Bounds on ground-state correlations in the Kondo lattice model on the dimerized chain at n = 5/6

Spin-½ electrons move on an infinite one-dimensional lattice with sites A and B in each cell. Each site i also has a localized spin ½, labelled i′. Each cell's bonds, with the far end's cell offset in brackets, are of two types:
  α (strong): A–B, with t = 1
  β (weak): B–A(1), with t = 0.7
Each site has two bonds.

  H = −Σ_bonds t T_ij + Σ_sites J_K S_i·S_i′,

with T_ij = Σ_σ (c†_iσ c_jσ + h.c.), n_i = n_i↑ + n_i↓ and S_i the spin at i. Here J_K = 1.5. There are n = 5/6 electrons per site, or 5/3 per cell, and e is the ground-state energy per site. What can be proved about ⟨S(A0)·S(A0′)⟩ and ⟨T(A0,B0)⟩ and about other local means, in any ground state averaged over the translations and point symmetries of H? Sites are named by position, so B1 is site B of cell 1.

Bounds and proved ranges are rounded outwards (lower ends down, upper ends up), and a tiny safety margin can shift even round values. Percentages and ratios come from the printed numbers.

Averaging also over spin rotations changes none of the means bounded here. The state's expectation values (moments) have the given density, and obey four more kinds of constraint. Minimizing and maximizing a mean over all symmetric moments that do so is a semidefinite program, whose dual certifies the range.

Positivity: ⟨O†O⟩ ≥ 0 for every O on one bond, and for all linear combinations of the following. Operators are taken from windows: those of radius 0 to 2, counted in bonds, around the sites B0 A1 hold 2, 4 and 6 sites. The largest supplies c_i; {b_i, S_i′ c_i}. That of radius 1 supplies S_i; {n_i, n_i², S_i S_i′}; c_i c_i; c†_i c_j; c_i c_j; ñ_i c_j; S_i c_j; c†_i c_j c_j; S_i S_j; c†_i c_j c_k. Here a pair i, j is a bond; a triple i, j, k is any three connected sites; ñ_i = n_i − 1; b_iσ = (2n_i,−σ − 1)c_iσ. Adjoints and all spin components are included, and an index may be primed. These involve 574 moments and give e ≥ −1.4105.

Energy: a ground state lies below every trial state. Uncorrelated sites, filled at random so as to minimize just the on-site terms, have energy −0.9375. A Fermi sea among frozen local spins (hardly any net spin) gives e ≤ −1.1186. Matrix-product states of bond dimension 16, 40 and 100 give e ≤ −1.3615, −1.3633 and −1.3636, the last with Sᶻ = 1/6 per cell. So the moments' energy is held below −1.3636.

Stationarity: ⟨[H, O]⟩ = 0 for every number-conserving O. A search among O of low degree gave 29 independent equations with no new moments, raising the bound to −1.4084.

Stability: the state is a ground state of H − μN for some chemical potential μ, so ⟨O†[H − μN, O]⟩ ≥ 0. This is imposed for linear combinations of one-site operators from the window of radius 1. Since μ is unknown, they have to conserve N. For Hermitian O it is the sum rule ⟨[O, [H, O]]⟩ ≥ 0, and with d_i = n_i↑ n_i↓ and X_ij = Σ_σ (c†_iσ c_jσ + h.c.) n_i,−σ:
  O = n(A1) gives ⟨T(A1,B1)⟩ + 0.7⟨T(B0,A1)⟩ ≥ 0;
  O = d(A1) gives ⟨X(A1,B1)⟩ + 0.7⟨X(B0,A1)⟩ ≥ 0;
  O = Sᶻ(A1) gives −⟨S(A1)·S(A1′)⟩ + 0.25⟨T(A1,B1)⟩ + 0.175⟨T(B0,A1)⟩ ≥ 0.

The table has the proved ranges as constraints are added, and then as some are weakened again.
constraints | ⟨S(A0)·S(A0′)⟩ | ⟨T(A0,B0)⟩ | seconds
single bonds and energy | −0.597 to 0.036 | 0.523 to 1.667 | 0.2
positivity and energy | −0.538 to −0.268 | 0.644 to 1.354 | 2
+ stationarity | −0.499 to −0.321 | 0.784 to 1.179 | 2
+ stability | −0.499 to −0.321 | 0.784 to 1.179 | 2
all four, with the mean-field ceiling −1.1186 | −0.528 to −0.123 | 0.298 to 1.511 | 2
no energy ceiling | −0.528 to 0.001 | −0.001 to 1.511 | 2
no energy ceiling and no stability | −0.532 to 0.209 | −1.633 to 1.628 | 2
For ⟨S(A0)·S(A0′)⟩, stationarity narrows the range by 34%. With no ceiling it is 3.0 times as wide, and there stability cuts 29% of the range. For ⟨T(A0,B0)⟩, stationarity narrows the range by 44%. With no ceiling it is 3.8 times as wide, and there stability cuts 54% of the range.

With all constraints, and P_ij = c†_i↑ c†_i↓ c_j↓ c_j↑ + h.c., the proved ranges are these, beside uncertified values.
mean | bonds apart | proved range | best trial state | mean field
⟨d(A0)⟩ | 0 | 0.052 to 0.116 | 0.079 | 0.151
⟨T(A0,B0)⟩ | 1 | 0.784 to 1.179 | 0.963 | 1.363
⟨T(B0,A1)⟩ | 1 | 0.486 to 0.940 | 0.641 | 0.930
⟨T(A0,A1)⟩ | 2 | −0.176 to 0.345 | 0.061 | 0.280
⟨S(A0)·S(A0′)⟩ | 0 | −0.499 to −0.321 | −0.438 | −0.074
⟨S(A0)·S(B0)⟩ | 1 | −0.170 to −0.031 | −0.105 | −0.187
⟨S(B0)·S(A1)⟩ | 1 | −0.138 to 0.033 | −0.042 | −0.095
⟨S(A0′)·S(B0′)⟩ | 1 | −0.468 to 0.108 | −0.128 | −0.171
⟨S(B0′)·S(A1′)⟩ | 1 | −0.491 to 0.183 | −0.015 | −0.182
⟨S(A0′)·S(A1′)⟩ | 2 | −0.524 to 0.250 | −0.025 | 0.000
⟨S(A0)·S(A1)⟩ | 2 | −0.162 to 0.144 | 0.002 | −0.007
⟨n(B0) n(A1)⟩ | 1 | 0.520 to 0.726 | 0.623 | 0.578
⟨n(A0) n(B0)⟩ | 1 | 0.461 to 0.646 | 0.553 | 0.455
⟨n(A0) n(A1)⟩ | 2 | 0.571 to 0.793 | 0.671 | 0.682
⟨P(A0,B0)⟩ | 1 | 0.041 to 0.192 | 0.114 | 0.226
⟨P(B0,A1)⟩ | 1 | −0.027 to 0.149 | 0.046 | 0.104

The sign of the spin correlation is antiferromagnetic for ⟨S(A0)·S(A0′)⟩ and ⟨S(A0)·S(B0)⟩, and left open for ⟨S(B0)·S(A1)⟩, ⟨S(A0′)·S(B0′)⟩, ⟨S(B0′)·S(A1′)⟩, ⟨S(A0′)·S(A1′)⟩ and ⟨S(A0)·S(A1)⟩. The ranges exclude the mean-field value of ⟨d(A0)⟩, ⟨T(A0,B0)⟩, ⟨S(A0)·S(A0′)⟩, ⟨S(A0)·S(B0)⟩, ⟨n(A0) n(B0)⟩ and ⟨P(A0,B0)⟩. The energy itself is known to 11% of the 0.4261 gained over the uncorrelated sites: −1.4084 ≤ e ≤ −1.3636.